A ground-state bootstrap for a spin-½ chain with XZX, X and Z terms

Each site n ∈ ℤ has a spin ½, with Pauli matrices Xₙ, Yₙ, Zₙ, and

H = Σₙ [XₙZₙ₊₁Xₙ₊₂ − 0.5 Xₙ + 0.5 Zₙ].

Without a trial state, bound ⟨Xₙ⟩ and the energy per site, e, in every translation-invariant ground state.

Bounds are rounded outwards (lower ones down, upper ones up). Widths and percentages come from the printed bounds.

A ground state is stationary and no local operator A can lower its energy, so ⟨[H, A]⟩ = 0 and ⟨A†[H, A]⟩ ≥ 0. Here

[H, Xₙ] = 2i(0.5Yₙ + Xₙ₋₁YₙXₙ₊₁),
[H, Yₙ] = 2i(−0.5Xₙ − 0.5Zₙ + Xₙ₋₂Zₙ₋₁Zₙ − Xₙ₋₁XₙXₙ₊₁ + ZₙZₙ₊₁Xₙ₊₂),
[H, Zₙ] = 2i(0.5Yₙ − Xₙ₋₂Zₙ₋₁Yₙ − YₙZₙ₊₁Xₙ₊₂).

A semidefinite program over locally translation-invariant density matrices on four spins gives only ⟨Xₙ⟩ ≥ −1. Each line adds one equation, or the real part of one inequality, rescaled and with its strings translated to the origin. It was picked for its gain and brevity, from up to 12 violated ones tried at that step. Its value at the previous optimum and the program's new bound follow.
- A = X₁Y₂X₃: ⟨2X₁ + X₁X₂X₃ − X₁Y₂Y₃ + X₁Z₂X₃ − Y₁Y₂X₃⟩ = 0 (was −3.00), and now ⟨Xₙ⟩ ≥ −0.678.
- A = 2Y₁Y₂ + iY₁Z₂ + iZ₁Y₂: ⟨8X₁ − 5Z₁ − 4X₁X₂ + 6X₁Z₂ + 6Z₁X₂ − 14X₁Z₂X₃ − 2X₁Z₂X₄ − 2X₁Z₃X₄ + 4X₁X₂Z₃X₄ + 4X₁Z₂X₃X₄⟩ ≥ 4 (was −30.66), and now ⟨Xₙ⟩ ≥ −0.546.
- A = X₁Y₂ + 2iX₁Z₂ + 2Y₁Z₂: ⟨17X₁ − 14Z₁ + 20Z₁X₂ − 36X₁Z₂X₃ + 8Y₁Y₂X₃ + 8Z₁Z₃X₄ − 16Z₁X₂Z₃X₄⟩ ≥ 12 (was −10.21), and now ⟨Xₙ⟩ ≥ −0.472.
- A = Y₁: ⟨X₁ + Z₁ + 2X₁X₂X₃ − 2X₁Z₂Z₃ − 2Z₁Z₂X₃⟩ = 0 (was 1.38), and now ⟨Xₙ⟩ ≥ −0.443.

Starting afresh from ⟨Xₙ⟩ ≤ 1:
- A = X₁Y₂X₃: ⟨2X₁ + X₁X₂X₃ − X₁Y₂Y₃ + X₁Z₂X₃ − Y₁Y₂X₃⟩ = 0 (was 3.00), and now ⟨Xₙ⟩ ≤ 0.678.
- A = Z₁Y₂: ⟨Y₁Y₂ − Z₁X₂ − Z₁Z₂ + 2X₁Z₃ − 2X₁Z₂Y₃Y₄ + 2Z₁Z₂Z₃X₄⟩ = 0 (was 0.44), and now ⟨Xₙ⟩ ≤ 0.674.
- A = X₁Z₂Y₃X₄: ⟨2Z₁X₂ + X₁Y₂Y₃X₄ − X₁Z₂X₃X₄ + X₁Z₂Y₃Y₄ − X₁Z₂Z₃X₄ + Y₁Z₂Y₃X₄⟩ = 0 (was 0.18), and now ⟨Xₙ⟩ ≤ 0.672.
- A = Y₁: ⟨X₁ + Z₁ + 2X₁X₂X₃ − 2X₁Z₂Z₃ − 2Z₁Z₂X₃⟩ = 0 (was −0.30), and now ⟨Xₙ⟩ ≤ 0.669.

Starting afresh from e ≤ 1.296:
- A = Y₁ − iX₁X₂ − Y₁X₂: ⟨8X₁ − 5Z₁ − 2X₁X₂ + 4X₁Z₂ + 2Z₁X₂ − 2Z₁Z₂ − 4X₁X₃ − 14X₁Z₂X₃ + 4Y₁Y₂X₃ + 4X₁Z₂X₃X₄⟩ ≥ 2 (was −26.17), and now e ≤ 0.434.
- A = 2Y₁ + iX₁X₂ + 2Y₁X₂: ⟨2X₁ + 7Z₁ − 4X₁X₂ + 8X₁Z₂ + 4Z₁X₂ + 2Z₁Z₂ + 4X₁X₃ + 22X₁Z₂X₃ + 4Y₁Y₂X₃ + 8X₁Z₂X₃X₄⟩ ≤ −2 (was 24.23), and now e ≤ 0.139.
- A = 2Y₁X₂ − iY₁Y₂ + 2iZ₁X₂: ⟨7X₁ − 9Z₁ + 14X₁Z₂ − 2Z₁Z₂ − 14X₁Z₂X₃ + 4X₁Z₂Z₄ − 4X₁Z₂X₃Z₄⟩ ≥ 6 (was −3.64), and now e ≤ 0.090.

The state may be averaged over complex conjugation and over the Pauli strings that commute with H, which settles many equations. With the remaining ones that fit the window (for single strings A within it), and the inequalities of all A on k adjacent spins, the bounds are as follows. Widths are those of e, relative to the estimate |e| ≈ 1.28156 from the trial state below.

spins | k | equations | ⟨Xₙ⟩ | e | width / |e| | time
3 | 1 | 2 | −0.545 to 0.688 | −1.300 to 0.071 | 107% | 0.05 s
4 | 2 | 8 | −0.306 to 0.666 | −1.296 to −0.266 | 80% | 0.1 s
5 | 3 | 36 | 0.6140 to 0.629 | −1.28302 to −1.2790 | 0.31% | 2 s
6 | 3 | 152 | 0.6145 to 0.6238 | −1.28302 to −1.2806 | 0.19% | 28 s

A matrix-product state of bond dimension 16 has ⟨Xₙ⟩ = 0.6215 and proves e ≤ −1.28156. On five spins:

conditions | ⟨Xₙ⟩
equations only | −0.629 to 0.629
equations, k = 1 | −0.356 to 0.629
equations, k = 2 | −0.253 to 0.629
equations, k = 3 | 0.6140 to 0.629
e ≤ −1.28156 only | 0.579 to 0.648
equations, k = 3, e ≤ −1.28156 | 0.6140 to 0.6222

The interval from commutators, of width 0.0150, is 4.6 times narrower than the one from the trial energy, of width 0.069. On five spins positivity alone gives e ≥ −1.28306, and commutators raise that to −1.28302, closing about 3% of its gap to −1.28156. Without a trial state, the best bounds are 0.6145 ≤ ⟨Xₙ⟩ ≤ 0.6238 and −1.28302 ≤ e ≤ −1.2806. They come from the first table's row for six spins. The programs' certificates are not printed.